Weighted clusters for the transverse-field Ising antiferromagnet on the pendant-spin kagome lattice, J = (1, 1), h = 0.6

Spins 1/2 with Pauli matrices X, Y, Z sit on the infinite kagome lattice with one extra site hanging from every site. Its 2D cell has six sites (A1 to A3, B1 to B3), and A2(0,1) is A2 shifted by (0,1) cells. Each cell's nine bonds form two symmetry classes:
class 1, J₁ = 1: A1–A2, A1–A2(0,1), A1–A3, A1–A3(−1,1), A2–A3, A2–A3(−1,0) (making a connected net)
class 2, J₂ = 1: A1–B1, A2–B3, A3–B2 (to the pendant sites, making dimers)
H = Σ J ZᵢZⱼ − h Σ Xᵢ counts each bond once, with h = 0.6. Bound the ground-state energy per site, e.

Bounds are rounded outwards (lower ones down, upper ones up). Unless stated otherwise, gaps and percentages come from the printed numbers.

Let z₁, z₂ be the means of ⟨ZZ⟩ over each class and x(A), x(B) those of ⟨X⟩ over each letter's sites. Then e = z₁ + 0.5 z₂ − 0.3 x(A) − 0.3 x(B). A site's X term anticommutes with its half of its bonds, of norm 2.5 at an A site and 0.5 at a B site. Their squares add, so e ≥ −(1/2)√(0.6² + 2.5²) − (1/2)√(0.6² + 0.5²) ≥ −1.6761.

Any state bounds e from above. These repeat a unit along the given cell vectors, perhaps with commuting or disjoint gates on top, so that interval arithmetic can evaluate them on the infinite lattice.
optimized unit | repeated by | e ≤
six unentangled spins | (1,0) (0,1) | −0.9798
six spins with 9 commuting gates exp(−iθSᶻSᶻ), one a bond, in local axes | (1,0) (0,1) | −1.0102
one 14-site and one 10-site cluster | (2,−4) (1,0) | −1.0114
two 12-site clusters joined by four 4-site gates | (2,0) (0,2) | −1.0174

For Anderson's cluster bound, spread one cell's total couplings, 6 for z₁, 3 for z₂, −1.8 for x(A) and −1.8 for x(B), over the matching terms in a cluster, to make an operator W. Averaged over its symmetry copies, ⟨W⟩ = 6e in the ground state, so e ≥ λ/6 for its lowest eigenvalue λ. The weights can be tuned, and other terms added with weights that cancel over equivalent places, since neither changes that average. These are six of 43 clusters tried with tuned weights, each the best trade-off of bound and simplicity in its size range, except IV, picked as a weaker contrast:
I, a class-1 triangle with two of its nine neighbours: A1, A2, A3, B1, B2
II, A1 with its five neighbours and one further site: A1, A2, A3, A2(0,1), A3(−1,1), B1, B2(−1,1)
III, a class-1 bond with its seven neighbours: A1, A2, A3, A3(−1,0), A3(−1,1), A1(0,−1), A2(0,1), B1, B3
IV, A1 with four of its five neighbours and four further sites: A1, A2, A3, A2(0,1), A3(−1,1), B2, B3, B3(0,1), B2(−1,1)
V, a class-1 bond with its seven neighbours and two further sites: A1, A2, A3, A3(−1,0), A3(−1,1), A1(0,−1), A2(0,1), B1, B3, B1(0,−1), B3(0,1)
VI, a class-1 bond with its seven neighbours and four further sites: A1, A2, A3, A3(−1,0), A3(−1,1), A1(0,−1), A2(0,1), B1, B3, A2(1,0), A1(1,−1), B2(−1,0), B2(−1,1)

The table has certified lower bounds on e, with the number of free weights in brackets. The gap is from a row's best bound to the best trial state's energy, relative to that energy's magnitude, 1.0174.
cluster | sites | bonds by class | equal weights | tuned weights | added pair terms | added three-site terms | gap | seconds
I | 5 | 3+2 | −1.0790 | −1.0594 (2) | −1.0577 (7) | −1.0576 (18) | 4.0% | 0.2
II | 7 | 6+2 | −1.0946 | −1.0478 (11) | −1.0426 (44) | −1.0406 (172) | 2.3% | 4
III | 9 | 9+2 | −1.1031 | −1.0423 (7) | −1.0377 (30) | −1.0359 (126) | 1.8% | 13
IV | 9 | 6+4 | −1.0596 | −1.0587 (2) | −1.0575 (7) | −1.0573 (18) | 3.9% | 0.5
V | 11 | 9+4 | −1.0804 | −1.0413 (9) | −1.0363 (49) | not run | 1.9% | 7
VI | 13 | 12+4 | −1.0855 | −1.0408 (12) | −1.0350 (80) | not run | 1.7% | 69
On VI, tuned weights close 66% of the gap from −1.0855 and added pair terms 8.5%. The 7 sites of II beat the 9 of IV by 0.0167.

Number the sites of III from 1 to 9. Each row's terms share its weight evenly.
for | terms | equal weight | mean in a ground state of that W | tuned weight
z₁ | 1–2 | 2/3 | −0.641 | 1.28
z₁ | 1–3, 2–3 | 4/3 | −0.166 | 2.21
z₁ | 1–5, 2–4 | 4/3 | −0.403 | 0.91
z₁ | 1–7, 2–6 | 4/3 | −0.403 | 0.91
z₁ | 4–6, 5–7 | 4/3 | −0.148 | 0.69
z₂ | 1–8, 2–9 | 3 | −0.827 | 3
x(A) | 1, 2 | −18/35 | 0.314 | −1.73
x(A) | 3 | −9/35 | 0.885 | −0.07
x(A) | 4, 5 | −18/35 | 0.801 | 0
x(A) | 6, 7 | −18/35 | 0.801 | 0
x(B) | 8, 9 | −1.8 | 0.558 | −1.8
Equal weights let z₁ be −0.641 on 1–2 but −0.148 on the equivalent 4–6. Tuning gives these two terms the weights 1.3 and 0.35, and both means become −0.319 in a mixture of the tuned W's lowest states. With these rounded weights, interval Cholesky factorization proves W ≥ −6.2559, so e ≥ −1.0427. The table's −1.0423 comes from a separate certificate, with the weights tuned to seven decimals.

That optimum still tells apart operators that the lattice makes equivalent. Added terms equalize the sets (a), (b) and (c) in turn, each the best of up to four tried, using six of the 23 further free weights.
set | added terms | mean just before its turn | weight
(a) | Y₁Y₂ | 0.119 | −0.091
(a) | Y₁Y₃, Y₂Y₃ | 0.171 | 0.112
(a) | Y₁Y₅, Y₂Y₄ | 0.122 | −0.024
(a) | Y₁Y₇, Y₂Y₆ | 0.122 | −0.024
(a) | Y₄Y₆, Y₅Y₇ | 0.546 | 0.027
(b) | Z₁Z₄, Z₂Z₅ | 0.109 | −0.032
(b) | Z₃Z₆, Z₃Z₇ | 0.265 | 0.032
(c) | Z₂Z₇, Z₁Z₆ | 0.306 | −0.032
(c) | Z₃Z₄, Z₃Z₅ | 0.491 | 0.032
The eleven earlier weights are now 1.199, 2.203, 0.931, 0.931, 0.736, 3, −1.671, −0.055, −0.037, −0.037, −1.8. With this rounding, W ≥ −6.2407, so e ≥ −1.0402, a gain of 0.0025. With unrounded weights, the three steps bring 53%, 21% and 26% of the gain. The table's −1.0377 comes from a separate certificate, with all 30 free weights tuned to seven decimals.

The best lower bound is the table's entry for VI with added pair terms, whose certificate isn't printed. So −1.0350 ≤ e ≤ −1.0174, which is 0.0376 to 0.0552 below the unentangled state's −0.9798.
uncertified mean | optimum of cluster VI | best trial state | difference × coefficient in e
z₁ | −0.3179 | −0.3155 | 0.0024
z₂ | −0.7292 | −0.7434 | −0.0071
x(A) | 0.5108 | 0.4630 | 0.0143
x(B) | 0.6639 | 0.6378 | 0.0078
The last column adds up to 0.0174, which differs from cluster VI's gap of 0.0176 owing to rounding.

Retuning cluster V, without added terms, at other values of h gives these bounds, beside its uncertified means:
h | e ≥ | z₁ | z₂ | x(A) | x(B)
0 | −0.8334 | −0.33 | −1.00 | 0.00 | 0.00
0.2 | −0.8606 | −0.33 | −0.95 | 0.24 | 0.29
0.4 | −0.9342 | −0.33 | −0.84 | 0.41 | 0.51
0.8 | −1.1718 | −0.31 | −0.61 | 0.63 | 0.77
1 | −1.3190 | −0.29 | −0.52 | 0.70 | 0.84
1.4 | −1.6453 | −0.25 | −0.39 | 0.80 | 0.91
Used as a trial state at another h, the original ground state has energy e + (−0.5 x(A) − 0.5 x(B))(h − 0.6), which can't be below that row's bound. Since e ≤ −1.0174, h = 1 gives 0.5 x(A) + 0.5 x(B) ≤ (−1.3190 + 1.0174)/(−0.4) ≤ 0.754 and h = 0.4 gives 0.5 x(A) + 0.5 x(B) ≥ (−0.9342 + 1.0174)/0.2 ≥ 0.416.